# A lower bound from sets of anticommuting Pauli strings: 6 electrons in 4 orbitals of formaldonitrone with its C–N bond stretched to 1.45 Å

Formaldonitrone (CH₃NO, SMILES C=[NH+][O-]), with its C–N bond stretched from 1.29 to 1.45 Å. It lies in the xy plane. We keep 6 electrons in 4 localized RHF/cc-pVDZ orbitals, and freeze the other 18. Filled in the mean field: 1 = σ(C–N), 2 = p(O), 3 = πz(C–N). Empty: 4 = σ*(C–N). Only the repulsion integrals that round to at least 30 millihartree in size are kept, and the mean field of the others is included in h.

H = Σ h_pq E_pq + ½ Σ (pq|rs) (E_pq E_rs − δ_qr E_ps), where E_pq = a†_p↑ a_q↑ + a†_p↓ a_q↓. It is defined by these rounded integrals, in units of 10 millihartree, with h_pq = h_qp and (pq|rs) = (qp|rs) = (rs|pq). Any others are zero.
h11 = −336, h22 = −243, h33 = −253, h44 = −222, h12 = −7, h14 = 24, h24 = 1
(11|11) = 78, (11|22) = 31, (11|33) = 53, (11|44) = 68, (22|22) = 75, (22|33) = 29, (22|44) = 30, (33|33) = 47, (33|44) = 51, (44|44) = 66
(13|13) = 6, (14|14) = 16, (34|34) = 3
(11|14) = −7, (11|24) = −3, (22|14) = −5, (22|24) = 6, (33|14) = −3, (44|24) = −4

Proved bounds are rounded outwards, and the gaps between them come from the printed numbers. Means, estimates and other approximate numbers below are rounded one at a time, so a list of them can miss its exact total in the last digit, and one that shows as zero may just be small. The bounds and gains that are used to compare choices come from unrounded coefficients, so a proof with rounded ones can differ from them. Choices that are combined are tuned again together, so their gains do not simply add.

The aim is to bound the lowest energy E with three up and three down electrons from below, mainly by using which terms of H anticommute.

## Pauli strings

Give each spin orbital a qubit, and write a string as its 4 up qubits, a dot and its 4 down qubits. The Jordan–Wigner mapping turns an occupation into (1 − Z)/2, and a hop a†_p a_q + a†_q a_p into (XZ…ZX + YZ…ZY)/2, running from p to q. With fixed numbers of up and down electrons, exchanging X and Y in a half that has an even number of each, as all of ours do, leaves a string's mean unchanged, and so does exchanging the two halves, in a ground state that is even or odd under reversing all spins. So we may add up the coefficients of such equivalent strings, and later use whichever of them is convenient. Then E is the mean, in that ground state, of
−738 + 156 ZIII·IIII + 115.5 IZII·IIII + 101 IIZI·IIII + 49.5 IIIZ·IIII + 15.5 ZZII·IIII + 23.5 ZIZI·IIII + 26 ZIIZ·IIII + 19.5 ZIII·ZIII + 15.5 ZIII·IZII + 26.5 ZIII·IIZI + 34 ZIII·IIIZ + 14.5 IZZI·IIII + 15 IZIZ·IIII + 18.75 IZII·IZII + 14.5 IZII·IIZI + 15 IZII·IIIZ + 24 IIZZ·IIII + 11.75 IIZI·IIZI + 25.5 IIZI·IIIZ + 16.5 IIIZ·IIIZ − 14 XXII·IIII + 3 XZIX·IIII + 5 XIZX·IIII + 25 XZZX·IIII + 7 XZZX·ZIII + 5 XZZX·IZII + 3 XZZX·IIZI − 2 IXZX·IIII + 3 ZXZX·IIII + 3 IXZX·ZIII − 6 IXZX·IZII + 4 IXZX·IIIZ + 6 XZXI·XZXI + 16 XZZX·XZZX + 3 IIXX·IIXX

Each string P has P² = 1, so 1 ± P = (1 ± P)²/2 is a square. Bounding every string by itself gives E ≥ −738 − 843 = −1581.

## A trial state

H is small enough to diagonalize numerically, so we use the ground state and its energy to choose a short trial state, allowing up to nine configurations and 36 determinants in all. For an upper bound, mix these configurations, where |2220⟩ means a†_1↑ a†_1↓ a†_2↑ a†_2↓ a†_3↑ a†_3↓ acting on the vacuum, and so on:
φ1 = |2220⟩
φ2 = |0222⟩
The determinant |2220⟩ has the energy −2·336 − 2·243 − 2·253 + 78 + 75 + 47 + 4·31 + 4·53 + 4·29 − 2·6 = −1024. By the Slater–Condon rules, the lower triangle of ⟨φi|H + 1024|φj⟩ is
φ1: 0
φ2: 16, 210
Take ψ = 50 φ1 − 4 φ2. Then ⟨ψ|H + 1024|ψ⟩ = −3040 and ⟨ψ|ψ⟩ = 2516, so E ≤ −1024 − 3040/2516 ≤ −1025.20.

## Using the numbers of electrons

A term c P wastes |c| + c ⟨P⟩, which we work out, like the later slacks and sums of squares, from unrounded means. In ψ, the strings with only Z waste about 453.3, because they can't all take their best signs at once, and the others waste 102.5. But the numbers of electrons are fixed, so
M↑ = 2 + ZIII·IIII + IZII·IIII + IIZI·IIII + IIIZ·IIII
is zero. So we can add ½ (M B + B M) for any B, which is the product M B without the pairs of strings that anticommute. Each string in B adds its coefficient to all its products with a single Z, so it can reduce several of them at once. We can also subtract a product (1 ± P)(1 ± P′) of commuting strings, which is a square, and wastes little if one factor nearly vanishes in ψ. We let B have a constant, each single Z and each hop with a nonzero (pq|rr), and allow every product in which P and P′ are single Z, or are ZZ that share a Z. We expect good multiples to cancel the strings whose signs are wrong for ψ, and to leave large ones with the right sign, as the next step will need those. To find the multiples, we don't use ψ, but look ahead, and tune them for a high bound together with sets of anticommuting strings of any size, with a small penalty on the products. We keep those multiples throughout, though others may suit single strings or pairs better. With multiples that were tuned numerically, together with anticommuting sets, adding
M↑ (−2.75 − 12.25 ZIII·IIII − 3.25 IZII·IIII − 11.25 IIZI·IIII − 11.75 IIIZ·IIII − 19.5 IIII·ZIII − 2.75 IIII·IZII − 11.75 IIII·IIZI − 12.75 IIII·IIIZ − 5 XZZX·IIII − 3 IIII·XZZX)
and subtracting
16(1 + IZII·IIII)(1 + IIII·IZII) + 0.25(1 + IZII·IIII)(1 − IIII·IIIZ) + (1 − IIIZ·IIII)(1 − IIII·IIIZ) + 0.25(1 + ZIIZ·IIII)(1 − ZIII·IZII) + 1.75(1 + ZIIZ·IIII)(1 + ZIII·IIIZ) + (1 + IIZZ·IIII)(1 + IIZI·IIIZ)
leaves the constant −802.25 and these strings.

| string | coefficient | mean in ψ |
| --- | --- | --- |
| ZIII·IIII | 89.75 | −0.99 |
| IZII·IIII | 68.5 | −1.00 |
| IIZI·IIII | 52.25 | −1.00 |
| ZIII·IZII | −6.5 | 0.99 |
| ZIII·IIZI | −4.75 | 0.99 |
| XXII·IIII | −14 | 0.00 |
| XZIX·IIII | −2 | 0.00 |
| XZZX·IIII | 9 | 0.00 |
| XZZX·ZIII | 4 | 0.00 |
| XZZX·IZII | 2 | 0.00 |
| XZZX·IIIZ | −3 | 0.00 |
| IXZX·IIII | −2 | 0.00 |
| ZXZX·IIII | 3 | 0.00 |
| IXZX·ZIII | 3 | 0.00 |
| IXZX·IZII | −6 | 0.00 |
| IXZX·IIIZ | 4 | 0.00 |
| XZXI·XZXI | 6 | 0.00 |
| XZZX·XZZX | 16 | −0.16 |
| IIXX·IIXX | 3 | 0.00 |

The products waste about 0.1. Now the strings with only Z waste about 1.3 and the others 74.5, and bounding each by itself gives E ≥ −802.25 − 298.75 = −1101.

## Pairs of anticommuting strings

Two strings anticommute when the number of places at which they have different letters, neither of them I, is odd. If all the strings in A = Σ c P anticommute with each other, their cross terms cancel and A² = Σ c². So for any r ≥ √(Σ c²), r + A ≥ (r + A)²/2r ≥ 0, and the whole set costs r in place of Σ |c|. We take r to be that root, rounded up. A small term x that joins a large term z then adds only about x²/2z. So we expect a string whose mean is small to do best with a partner that is large and already has the right sign. A large string can be divided among several sets, and it is best divided in proportion to the sizes of its partners.

Searching numerically through the 113 inequivalent pairs for the best bound, and then dropping any that add little, gives these.

| set | r | slack in ψ |
| --- | --- | --- |
| 30 IZII·IIII − 14 XXII·IIII | 33.11 | 3.11 |
| 5.3 ZIII·IIII − 2 XZIX·IIII | 5.67 | 0.44 |
| 24.1 ZIII·IIII + 9 XZZX·IIII | 25.73 | 1.94 |
| 10.7 ZIII·IIII + 4 XZZX·ZIII | 11.43 | 0.87 |
| 5.3 ZIII·IIII + 2 XZZX·IZII | 5.67 | 0.44 |
| 8 ZIII·IIII − 3 XZZX·IIIZ | 8.55 | 0.65 |
| 4.3 IZII·IIII − 2 IYZY·IIII | 4.75 | 0.45 |
| 6.4 IZII·IIII + 3 ZXZX·IIII | 7.07 | 0.67 |
| 6.4 IZII·IIII + 3 IYZY·ZIII | 7.07 | 0.67 |
| 12.8 IZII·IIII − 6 IYZY·IZII | 14.14 | 1.34 |
| 8.6 IZII·IIII + 4 IYZY·IIIZ | 9.49 | 0.89 |
| 34.85 IIZI·IIII + 6 XZXI·XZXI | 35.37 | 0.52 |
| 36.35 ZIII·IIII + 13.6 XZZX·XZZX | 38.82 | 0.77 |
| −6.5 ZIII·IZII + 2.4 XZZX·YZZY | 6.93 | 0.13 |
| 17.4 IIZI·IIII + 3 IIXX·IIYY | 17.66 | 0.26 |

That leaves, outside any set,
−4.75 ZIII·IIZI
whose sizes add up to 4.75, with a slack of about 0.06 in ψ.
Hence E ≥ −802.25 − 33.11 − 5.67 − 25.73 − 11.43 − 5.67 − 8.55 − 4.75 − 7.07 − 7.07 − 14.14 − 9.49 − 35.37 − 38.82 − 6.93 − 17.66 − 4.75 = −1038.46.

## Larger sets

The same square shows that the means of anticommuting strings obey the uncertainty relation Σ ⟨P⟩² ≤ 1. The bound above, with its best shares, would be reached if each string had the mean −c/r of its set, or ±1 outside any set. A larger set can help only if those means break the relation. Repeat the numerical search, with sets of any size. Its result includes twelve larger sets. The table has the three with the largest r, and for comparison four random sets, cut to their three largest strings. The last column is what each would add alone to the pairs' bound (computed, not proved).

| source | strings | means that reach the bound | their sum of squares | the same sum in ψ | gain |
| --- | --- | --- | --- | --- | --- |
| the search | IIZI·IIII, XZXI·XZXI, IIXX·IIYY | −0.99, −0.17, −0.17 | 1.03 | 1.00 | 0.3 |
| the search | ZIII·IIII, XXII·IIII, XZZX·IIII, XZXI·XZXI | −0.94, 0.42, −0.35, −0.17 | 1.21 | 0.97 | 2.3 |
| the search | ZIII·IIII, XXII·IIII, XZZX·ZIII, XZZX·XZZX | −0.94, 0.42, −0.35, −0.35 | 1.30 | 1.00 | 4.0 |
| random | ZIII·IIZI, XXII·IIII, XZZX·XZZX | 1.00, 0.42, −0.35 | 1.30 | 1.00 | 0.7 |
| random | XZZX·IIII, ZYZY·IIII, IIIZ·IXZX | −0.35, −0.42, −0.42 | 0.48 | 0.00 | 0.0 |
| random | XZZX·ZIII, IIIZ·IXZX, XZZX·YZZY | −0.35, −0.42, −0.35 | 0.42 | 0.03 | 0.0 |
| random | XZZX·ZIII, YZYI·XZXI, XZZX·XZZX | −0.35, −0.17, −0.35 | 0.27 | 0.03 | 0.0 |

In full, that search gives these sets.

| set | r | slack in ψ |
| --- | --- | --- |
| 6.1 ZIII·IIII − 0.5 XXII·IIII − 2 XZIX·IIII | 6.44 | 0.42 |
| 7.6 IZII·IIII − 0.6 XXII·IIII − 2 IYZY·IIII | 7.89 | 0.29 |
| 11.4 IZII·IIII − XXII·IIII + 3 ZXZX·IIII | 11.84 | 0.44 |
| 11.4 IZII·IIII − XXII·IIII + 3 IYZY·ZIII | 11.84 | 0.44 |
| 22.9 IZII·IIII − 1.9 XXII·IIII − 6 IYZY·IZII | 23.75 | 0.85 |
| 15.2 IZII·IIII − 1.3 XXII·IIII + 4 IYZY·IIIZ | 15.78 | 0.58 |
| 28.15 ZIII·IIII − 2.5 XXII·IIII + 9 XZZX·IIII + 1.6 XZXI·XZXI | 29.71 | 1.92 |
| 6.2 ZIII·IIII − 0.5 XXII·IIII + 2 XZZX·IZII + 0.3 XZXI·XZXI | 6.55 | 0.43 |
| 24.9 ZIII·IIII − 2.2 XXII·IIII + 3.4 XZZX·ZIII + 7.4 XZZX·XZZX | 26.3 | 0.54 |
| −4.75 ZIII·IIZI − 0.4 XXII·IIII + 0.6 XZZX·ZIII + 1.4 XZZX·XZZX | 5.01 | 0.10 |
| 24.4 ZIII·IIII − 2.1 XXII·IIII − 3 XZZX·IIIZ + 1.4 XZXI·XZXI + 7.2 XZZX·YZZY | 25.75 | 0.52 |
| 52.25 IIZI·IIII + 2.7 XZXI·XZXI + 3 IIXX·IIYY | 52.41 | 0.16 |

That leaves, outside any set,
−6.5 ZIII·IZII
whose sizes add up to 6.5, with a slack of about 0.08 in ψ.
Hence E ≥ −802.25 − 6.44 − 7.89 − 11.84 − 11.84 − 23.75 − 15.78 − 29.71 − 6.55 − 26.3 − 5.01 − 25.75 − 52.41 − 6.5 = −1032.02.

## Result

So −1032.02 ≤ E ≤ −1025.20 is proved for this Hamiltonian. The window is 6.82 wide (about 68 millihartree). Diagonalizing in floating point gives E ≈ −1025.30, which isn't part of the proof.

# The same method for one C–N σ bond and two lone pairs of formaldonitrone with its C–N bond stretched to 2.00 Å

Formaldonitrone (CH₃NO, SMILES C=[NH+][O-]), with its C–N bond stretched from 1.29 to 2.00 Å. It lies in the xy plane. We keep 6 electrons in 4 localized RHF/cc-pVDZ orbitals, and freeze the other 18. Filled in the mean field: 1 = σ(C–N), 2 = p(O), 3 = pz(C). Empty: 4 = σ*(C–N). Only the repulsion integrals that round to at least 30 millihartree in size are kept, and the mean field of the others is included in h.

H = Σ h_pq E_pq + ½ Σ (pq|rs) (E_pq E_rs − δ_qr E_ps), where E_pq = a†_p↑ a_q↑ + a†_p↓ a_q↓. It is defined by these rounded integrals, in units of 10 millihartree, with h_pq = h_qp and (pq|rs) = (qp|rs) = (rs|pq). Any others are zero.
h11 = −284, h22 = −241, h33 = −185, h44 = −199, h12 = −8, h14 = 12, h24 = −1
(11|11) = 73, (11|22) = 32, (11|33) = 34, (11|44) = 47, (22|22) = 78, (22|33) = 21, (22|44) = 24, (33|33) = 46, (33|44) = 46, (44|44) = 60
(14|14) = 10, (34|34) = 3
(11|14) = −13, (22|14) = −5, (22|24) = 6, (33|14) = 5, (33|24) = −3, (44|14) = 5, (44|24) = −4

The aim is to bound the lowest energy E with three up and three down electrons from below, mainly by using which terms of H anticommute.

## Pauli strings

Give each spin orbital a qubit, and write a string as its 4 up qubits, a dot and its 4 down qubits. With fixed numbers of up and down electrons, exchanging X and Y in a half that has an even number of each, as all of ours do, leaves a string's mean unchanged, and so does exchanging the two halves, in a ground state that is even or odd under reversing all spins. So we may add up the coefficients of such equivalent strings, and later use whichever of them is convenient. Then E is the mean, in that ground state, of
−647.25 + 139.5 ZIII·IIII + 125 IZII·IIII + 62.5 IIZI·IIII + 58.5 IIIZ·IIII + 16 ZZII·IIII + 17 ZIZI·IIII + 18.5 ZIIZ·IIII + 18.25 ZIII·ZIII + 16 ZIII·IZII + 17 ZIII·IIZI + 23.5 ZIII·IIIZ + 10.5 IZZI·IIII + 12 IZIZ·IIII + 19.5 IZII·IZII + 10.5 IZII·IIZI + 12 IZII·IIIZ + 21.5 IIZZ·IIII + 11.5 IIZI·IIZI + 23 IIZI·IIIZ + 15 IIIZ·IIIZ − 16 XXII·IIII − 5 XZIX·IIII + 5 XIZX·IIII + 16 XZZX·IIII + 13 XZZX·ZIII + 5 XZZX·IZII − 5 XZZX·IIZI − 5 XZZX·IIIZ + 3 IXIX·IIII − 6 IXZX·IIII − 6 IXZX·IZII + 3 IXZX·IIZI + 4 IXZX·IIIZ + 10 XZZX·XZZX + 3 IIXX·IIXX

Bounding every string by itself gives E ≥ −647.25 − 752.25 = −1399.5.

## A trial state

H is small enough to diagonalize numerically, so we use the ground state and its energy to choose a short trial state, allowing up to nine configurations and 36 determinants in all. For an upper bound, mix these configurations, where |2220⟩ means a†_1↑ a†_1↓ a†_2↑ a†_2↓ a†_3↑ a†_3↓ acting on the vacuum, and so on:
φ1 = |2220⟩
φ2 = |0222⟩
φ3 = |2202⟩
The determinant |2220⟩ has the energy −2·284 − 2·241 − 2·185 + 73 + 78 + 46 + 4·32 + 4·34 + 4·21 = −875. By the Slater–Condon rules, the lower triangle of ⟨φi|H + 875|φj⟩ is
φ1: 0
φ2: 10, 167
φ3: 3, 0, 30
Take ψ = 20 φ1 − φ2 − 2 φ3. Then ⟨ψ|H + 875|ψ⟩ = −353 and ⟨ψ|ψ⟩ = 405, so E ≤ −875 − 353/405 ≤ −875.87.

## Using the numbers of electrons

A term c P wastes |c| + c ⟨P⟩, which we work out, like the later slacks and sums of squares, from unrounded means. In ψ, the strings with only Z waste about 420.2, and the others waste 103.4. But the numbers of electrons are fixed, so
M↑ = 2 + ZIII·IIII + IZII·IIII + IIZI·IIII + IIIZ·IIII
is zero. So we can add ½ (M B + B M) for any B, which is the product M B without the pairs of strings that anticommute. With multiples that were tuned numerically, together with anticommuting sets, adding
M↑ (−28 − 11.25 ZIII·IIII − 4.75 IZII·IIII − 5.75 IIZI·IIII − 7.25 IIIZ·IIII − 16 IIII·ZIII − 4.5 IIII·IZII − 8 IIII·IIZI − 8 IIII·IIIZ − 5 XZZX·IIII − 3 IIII·XZZX)
and subtracting
2.25(1 + ZIII·IIII)(1 + IIII·ZIII) + 15(1 + IZII·IIII)(1 + IIII·IZII) + 3.5(1 + IIZI·IIII)(1 + IIII·IIZI) + 0.5(1 − ZIII·IIZI)(1 − ZIII·IIIZ) + (1 − IZII·IIZI)(1 − IZII·IIIZ) + 7(1 + IIZZ·IIII)(1 + IIZI·IIIZ)
leaves the constant −761.5 and these strings.

| string | coefficient | mean in ψ |
| --- | --- | --- |
| ZIII·IIII | 52.5 | −1.00 |
| IZII·IIII | 48.5 | −1.00 |
| ZIII·IZII | −4.5 | 1.00 |
| ZIII·IIZI | −6.5 | 0.98 |
| IZII·IIZI | −1 | 0.98 |
| IZII·IIIZ | 0.5 | −0.98 |
| XXII·IIII | −16 | 0.00 |
| XZIX·IIII | −10 | 0.00 |
| XZZX·ZIII | 10 | 0.00 |
| XZZX·IZII | 2 | 0.00 |
| XZZX·IIZI | −8 | 0.00 |
| XZZX·IIIZ | −8 | 0.00 |
| IXIX·IIII | 3 | 0.00 |
| IXZX·IIII | −6 | 0.00 |
| IXZX·IZII | −6 | 0.00 |
| IXZX·IIZI | 3 | 0.00 |
| IXZX·IIIZ | 4 | 0.00 |
| XZZX·XZZX | 10 | −0.10 |
| IIXX·IIXX | 3 | −0.20 |

The products waste about 0.2. Now the strings with only Z waste about 0.5 and the others 87.4, and bounding each by itself gives E ≥ −761.5 − 202.5 = −964.

## Pairs of anticommuting strings

Searching numerically through the 119 inequivalent pairs for the best bound, and then dropping any that add little, gives these.

| set | r | slack in ψ |
| --- | --- | --- |
| 20.4 IZII·IIII − 16 XXII·IIII | 25.93 | 5.53 |
| 11.4 ZIII·IIII − 10 XZIX·IIII | 15.17 | 3.83 |
| 11.4 ZIII·IIII + 10 XZZX·ZIII | 15.17 | 3.83 |
| −4.5 ZIII·IZII + 2 XZZX·IZII | 4.93 | 0.45 |
| 9.1 ZIII·IIII − 8 XZZX·IIZI | 12.12 | 3.06 |
| 9.1 ZIII·IIII − 8 XZZX·IIIZ | 12.12 | 3.06 |
| 3.8 IZII·IIII + 3 IYIY·IIII | 4.85 | 1.05 |
| 7.7 IZII·IIII − 6 IYZY·IIII | 9.77 | 2.07 |
| 7.7 IZII·IIII − 6 IYZY·IZII | 9.77 | 2.07 |
| 3.8 IZII·IIII + 3 IYZY·IIZI | 4.85 | 1.05 |
| 5.1 IZII·IIII + 4 IYZY·IIIZ | 6.49 | 1.39 |
| 11.5 ZIII·IIII + 10 XZZX·XZZX | 15.24 | 2.81 |
| −6.5 ZIII·IIZI + 3 IIYY·IIXX | 7.16 | 0.23 |

That leaves, outside any set,
−IZII·IIZI + 0.5 IZII·IIIZ
whose sizes add up to 1.5, with a slack of about 0.03 in ψ.
Hence E ≥ −761.5 − 25.93 − 15.17 − 15.17 − 4.93 − 12.12 − 12.12 − 4.85 − 9.77 − 9.77 − 4.85 − 6.49 − 15.24 − 7.16 − 1.5 = −906.57.

## Larger sets

Repeat the numerical search, with sets of any size. Its result includes eleven larger sets. The table has the three with the largest r, and for comparison four random sets, cut to their three largest strings. The last column is what each would add alone to the pairs' bound (computed, not proved).

| source | strings | means that reach the bound | their sum of squares | the same sum in ψ | gain |
| --- | --- | --- | --- | --- | --- |
| the search | ZIII·IIII, XXII·IIII, XZZX·ZIII, XZZX·XZZX | −0.75, 0.62, −0.66, −0.66 | 1.81 | 1.00 | 7.6 |
| the search | ZIII·IIII, XXII·IIII, XZIX·IIII | −0.75, 0.62, 0.66 | 1.38 | 0.99 | 2.8 |
| the search | IZII·IIII, XXII·IIII, IYZY·IIII | −0.79, 0.62, 0.62 | 1.38 | 1.00 | 2.9 |
| random | XZIX·IIII, ZIII·XZZX, IIIZ·IXZX | 0.66, −0.66, −0.62 | 1.25 | 0.00 | 0.4 |
| random | XZIX·IIII, IIIZ·XZZX, IIIZ·IXZX | 0.66, 0.66, −0.62 | 1.25 | 0.00 | 0.4 |
| random | IXZX·IIII, IIIZ·XZZX, XZZX·YZZY | 0.62, 0.66, −0.66 | 1.25 | 0.01 | 0.4 |
| random | ZIII·XZZX, IIII·IXZX, YZZY·XZZX | −0.66, 0.62, −0.66 | 1.25 | 0.01 | 0.4 |

In full, that search gives these sets.

| set | r | slack in ψ |
| --- | --- | --- |
| 16.6 ZIII·IIII − 2.6 XXII·IIII − 10 XZIX·IIII | 19.56 | 3.04 |
| 3.3 ZIII·IIII − 0.5 XXII·IIII + 2 XZZX·IZII | 3.9 | 0.62 |
| 13.3 ZIII·IIII − 2.1 XXII·IIII − 8 XZZX·IIZI | 15.67 | 2.44 |
| 7.4 IZII·IIII − 1.1 XXII·IIII + 3 IYIY·IIII | 8.07 | 0.67 |
| 14.8 IZII·IIII − 2.1 XXII·IIII − 6 IYZY·IIII | 16.11 | 1.31 |
| 9 IZII·IIII − 1.3 XXII·IIII − 3.6 IYZY·IZII | 9.79 | 0.79 |
| 7.4 IZII·IIII − 1.1 XXII·IIII + 3 IYZY·IIZI | 8.07 | 0.67 |
| 9.9 IZII·IIII − 1.4 XXII·IIII + 4 IYZY·IIIZ | 10.77 | 0.87 |
| 19.3 ZIII·IIII − 3 XXII·IIII + 10 XZZX·ZIII + 6 XZZX·XZZX | 22.75 | 2.95 |
| −4.5 ZIII·IZII − 0.8 XXII·IIII − 3.3 XZZX·IIIZ − 2.4 IZII·IXZX + 1.7 XZZX·XZZX | 6.36 | 1.71 |
| −6.5 ZIII·IIZI − 4.7 XZZX·IIIZ + 2.3 XZZX·XZZX + 3 IIYY·IIXX | 8.87 | 1.71 |

That leaves, outside any set,
−IZII·IIZI + 0.5 IZII·IIIZ
whose sizes add up to 1.5, with a slack of about 0.03 in ψ.
Hence E ≥ −761.5 − 19.56 − 3.9 − 15.67 − 8.07 − 16.11 − 9.79 − 8.07 − 10.77 − 22.75 − 6.36 − 8.87 − 1.5 = −892.92.

## Result

So −892.92 ≤ E ≤ −875.87 is proved for this Hamiltonian. The window is 17.05 wide (about 171 millihartree). Diagonalizing in floating point gives E ≈ −876.02, which isn't part of the proof.